How small can Tb⁵⁷⁺ be?

Tb⁵⁷⁺ (oxygen-like terbium) has 8 electrons and a fixed nucleus, with H = Σᵢ(−½∇ᵢ² − 65/rᵢ) + W (continuum, nonrelativistic, atomic units), where W sums 1/rᵢⱼ over 28 pairs. What do bounds on energies prove about ⟨Σrᵢ⟩, ⟨Σrᵢ²⟩ and ⟨Σ1/rᵢ²⟩ in an exact ground state, of energy E?

Bounds are rounded outwards (lower ones down, upper ones up), as are the two percentages that pin ⟨Σ1/rᵢ²⟩. The gap and percentages come from the printed numbers.

The Hartree–Fock determinant 1s² 2s² 2p⁴ ³P gives E ≤ −7033.4. So for an observable A and any number t, a lower bound L on H + tA gives, in the ground state, t⟨A⟩ ≥ L − E ≥ L + 7033.4. Smearing the 8 electrons to Gaussians of width s lowers their repulsion, and their difference from a screening charge (charges q shaped like exp(−r²/a²)) has a positive Coulomb energy. Dropping that square gives Onsager's inequality W ≥ Σᵢu(rᵢ) − D, with u(r) = maxₛ[Σq erf(r/√(a² + s²))/r − 1/(√(2π)s)] and D = ΣΣqq′/√(π(a² + a′²)). That leaves independent electrons, whose lowest levels we add up. At t = 0, (q, a) = (1.46, 0.022), (2.67, 0.055), (3.83, 0.1) gives D ≤ 385.87 (the unrounded sum of self-energies near 38.7, 51.7, 58.5 and cross terms near 74.3, 61.6, 101). At a few radii, with one term for each Gaussian and the smeared electron's self-energy last, adding the terms as rounded:

r | best s | u(r) | screened charge 65 − ru
0.01 | 0.016 | 58 + 52 + 43 − 25 = 128 | 63.7
0.02 | 0.019 | 49 + 50 + 42 − 21 = 120 | 62.6
0.05 | 0.030 | 27.5 + 39.6 + 38.4 − 13.3 = 92.2 | 60.4
0.1 | 0.051 | 14.4 + 25.1 + 30.3 − 7.8 = 62.0 | 58.8
0.2 | 0.10 | 7.3 + 13.2 + 18.3 − 4.0 = 34.8 | 58.0

Lower bounds on the filled levels of −½∇² − 65/r + u are 1s² −1996.30, 2s² −459.46, 2p⁴ −451.53, so E ≥ −6717.64 − 385.87 ≥ −7103.6. That gap, 70.2 or 1.0% of the upper bound's size, gets divided by t, so t can't be small, while a large t distorts the atom.

The virial theorem puts the kinetic energy at T ≤ 7103.6. Hardy's inequality gives ⟨Σ1/rᵢ²⟩ ≤ 8T ≤ 56829. Filling oscillator shells, 2 × 1.5 + 6 × 2.5 = 18, gives ⟨Σrᵢ²⟩ ≥ 18²/2T ≥ 0.0228. Filling hydrogenic ones gives ⟨Σ1/rᵢ⟩ ≤ 2√((2/2 + 6/8)T) ≤ 223, so ⟨Σrᵢ⟩ ≥ 8²/223 ≥ 0.286. Adding tA to the one-electron potential, and refitting the screening, gives, around the best t:

A | t | L | ⟨A⟩
Σ1/rᵢ² | −0.01 | −7313.6 | ≤ 28020
Σ1/rᵢ² | −0.02 | −7545.5 | ≤ 25605
Σ1/rᵢ² | −0.05 | −8425.1 | ≤ 27834
Σ1/rᵢ² | 0.015 | −6824.3 | ≥ 13940
Σ1/rᵢ² | 0.03 | −6592.0 | ≥ 14713
Σ1/rᵢ² | 0.07 | −6081.6 | ≥ 13597
Σrᵢ | 1000 | −6577.0 | ≥ 0.456
Σrᵢ | 2000 | −6098.0 | ≥ 0.467
Σrᵢ | 5000 | −4775.7 | ≥ 0.451
Σrᵢ² | 5000 | −6865.5 | ≥ 0.0335
Σrᵢ² | 10000 | −6670.7 | ≥ 0.0362
Σrᵢ² | 20000 | −6326.1 | ≥ 0.0353

With the term 10000r², (q, a) = (1.33, 0.022), (3, 0.048), (3.64, 0.084) gives D ≤ 445.35 and, per electron, the lower bounds 1s² −1976.56, 2p⁶ −378.70, so H + tA ≥ −6225.32 − 445.35 ≥ −6670.7. Hence ⟨Σrᵢ²⟩ ≥ (−6670.7 + 7033.4)/10000 ≥ 0.0362. Compared with t = 0, this filling has 2 more in 2p, with 2 fewer in 2s.

With the term 2000r, (q, a) = (1.37, 0.022), (3.1, 0.048), (3.51, 0.084) gives D ≤ 452.58 and, per electron, the lower bounds 1s² −1935.90, 2p⁶ −295.60, so H + tA ≥ −5645.40 − 452.58 ≥ −6098.0. Hence ⟨Σrᵢ⟩ ≥ (−6098.0 + 7033.4)/2000 ≥ 0.467.

The term −0.02/r² lowers the effective l of s states to √(¼ − 0.04) − ½ = −0.042. Then (q, a) = (1.5, 0.021), (2.74, 0.054), (3.73, 0.1) gives D ≤ 397.02 and, per electron, the lower bounds 1s² −2179.72, 2s² −479.90, 2p⁴ −457.30, so H + tA ≥ −7148.44 − 397.02 ≥ −7545.5. Hence ⟨Σ1/rᵢ²⟩ ≤ (−7545.5 + 7033.4)/(−0.02) ≤ 25605.

For comparison, per electron in the determinant's (not canonical) orbitals:

subshell | ⟨1/r²⟩ | ⟨r⟩ | ⟨r²⟩
1s | 8351 | 0.0233 | 0.000724
2s | 966 | 0.0963 | 0.0108
2p | 320 | 0.0813 | 0.00797
sum over all 8 | 19914 | 0.564 | 0.0549

So ⟨Σ1/rᵢ²⟩, of which 1s supplies 84%, is pinned between 73% and 129% of the determinant's value. The bound on ⟨Σrᵢ⟩ reaches 83% (from T alone, 51%), and that on ⟨Σrᵢ²⟩, of which 2p supplies 58%, reaches 66% (from T alone, 42%). Neither gets an upper bound, since for t < 0 the energy is unbounded below.